Casimir bounds for a Heisenberg magnet on the infinite honeycomb lattice

Site i has spin sᵢ and spin vector Sᵢ (ħ = 1), for which its name also stands. Letters name the sites of a cell, subscripts give the cell's coordinates, and H is the sum of h over all translations. Enclose the ground-state energy per cell, e₀, for
  (a) h = 5a₀₀·b₀₀ + 4a₁₀·b₀₀ + 4a₀₁·b₀₀, with all spins 3/2
  (b) h = 2a₀₀·b₀₀ + 3a₁₀·b₀₀ + 3a₀₁·b₀₀, with all spins 3/2
  (c) h = a₀₀·b₀₀ + 3a₁₀·b₀₀ + 3a₀₁·b₀₀, with all spins 3/2

(a) Giving each term its own lowest eigenvalue, e₀ ≥ −195/4. Larger blocks can do better, and the addition of angular momenta solves some of them. Translates of a term count as the same term.

If the spins of two groups of sites add up to p ≥ q, the scalar product of their spin vectors is at least −q(p + 1). Allowing stars (a site with some of its neighbours), write h as the sum of the left sides in
  a₀₀·b₀₀ ≥ −(3/2)·(5/2) = −15/4
  4a₁₁·(b₁₀ + b₀₁ + b₁₁) ≥ −4·(3/2)·(11/2) = −33
The shared terms add up: 1 + 4 = 5 for a₀₀·b₀₀. So e₀ ≥ −147/4 = −36.75.

For an upper bound, take the state, repeated in every cell, with
  a₀₀ᶻ = −3/2, b₀₀ᶻ = 3/2
A bond between separate factors of the state gives ⟨Sᵢᶻ⟩⟨Sⱼᶻ⟩. This gives ⟨h⟩ = 5·(−3/2)·(3/2) + 4·(3/2)·(−3/2) + 4·(3/2)·(−3/2) = −117/4 = −29.25.

Hence −36.75 ≤ e₀ ≤ −29.25, a gap of 26% of the trial energy's depth below the spectrum's mean (at 0).

(b) Term by term, e₀ ≥ −30.

Allowing stars, write h as the sum of the left sides in
  a₁₁·(b₁₀ + b₀₁) ≥ −(3/2)·4 = −6
  2a₁₁·(b₁₀ + b₀₁ + b₁₁) ≥ −2·(3/2)·(11/2) = −33/2
Here 1 + 2 = 3 for a₀₁·b₀₀, a₁₀·b₀₀. So e₀ ≥ −45/2 = −22.5.

For an upper bound, take the state, repeated in every cell, with
  a₀₀ᶻ = −3/2, b₀₀ᶻ = 3/2
This gives ⟨h⟩ = 2·(−3/2)·(3/2) + 3·(3/2)·(−3/2) + 3·(3/2)·(−3/2) = −18.

Hence −22.5 ≤ e₀ ≤ −18, a gap of 25% of the trial energy's depth below the spectrum's mean (at 0).

(c) Term by term, e₀ ≥ −105/4.

Allowing stars, write h as the sum of the left sides in
  2a₁₁·(b₁₀ + b₀₁) ≥ −2·(3/2)·4 = −12
  a₁₁·(b₁₀ + b₀₁ + b₁₁) ≥ −(3/2)·(11/2) = −33/4
Here 2 + 1 = 3 for a₀₁·b₀₀, a₁₀·b₀₀. So e₀ ≥ −81/4 = −20.25.

For an upper bound, take the state, repeated under the translations (x, y) with y even, with
  b₀₁ and a₁₁ + a₀₂ (spin 3) coupled to spin 3/2 up, with scalar product −6 and ⟨b₀₁ᶻ⟩ = −9/10, ⟨a₁₁ᶻ⟩ = ⟨a₀₂ᶻ⟩ = 6/5
  b₀₀ᶻ = −3/2
In a group of sites at its largest spin p, Sᵢ acts as sᵢ/p times the group's spin, and an inner bond gives sᵢsⱼ. The moments follow from a rule: if spins p and q are coupled to total spin S with Sᶻ = S, the first has the mean z component [S(S+1) + p(p+1) − q(q+1)]/(2S + 2). Two cells give e₀ ≤ [(6/5)·(−3/2) + 3·(−3/2)·(6/5) + 3·(−3/2)·(6/5) + (6/5)·(−9/10) + 3·(−3) + 3·(−3)]/2 = −15.84.

Hence −20.25 ≤ e₀ ≤ −15.84, a gap of 28% of the trial energy's depth below the spectrum's mean (at 0).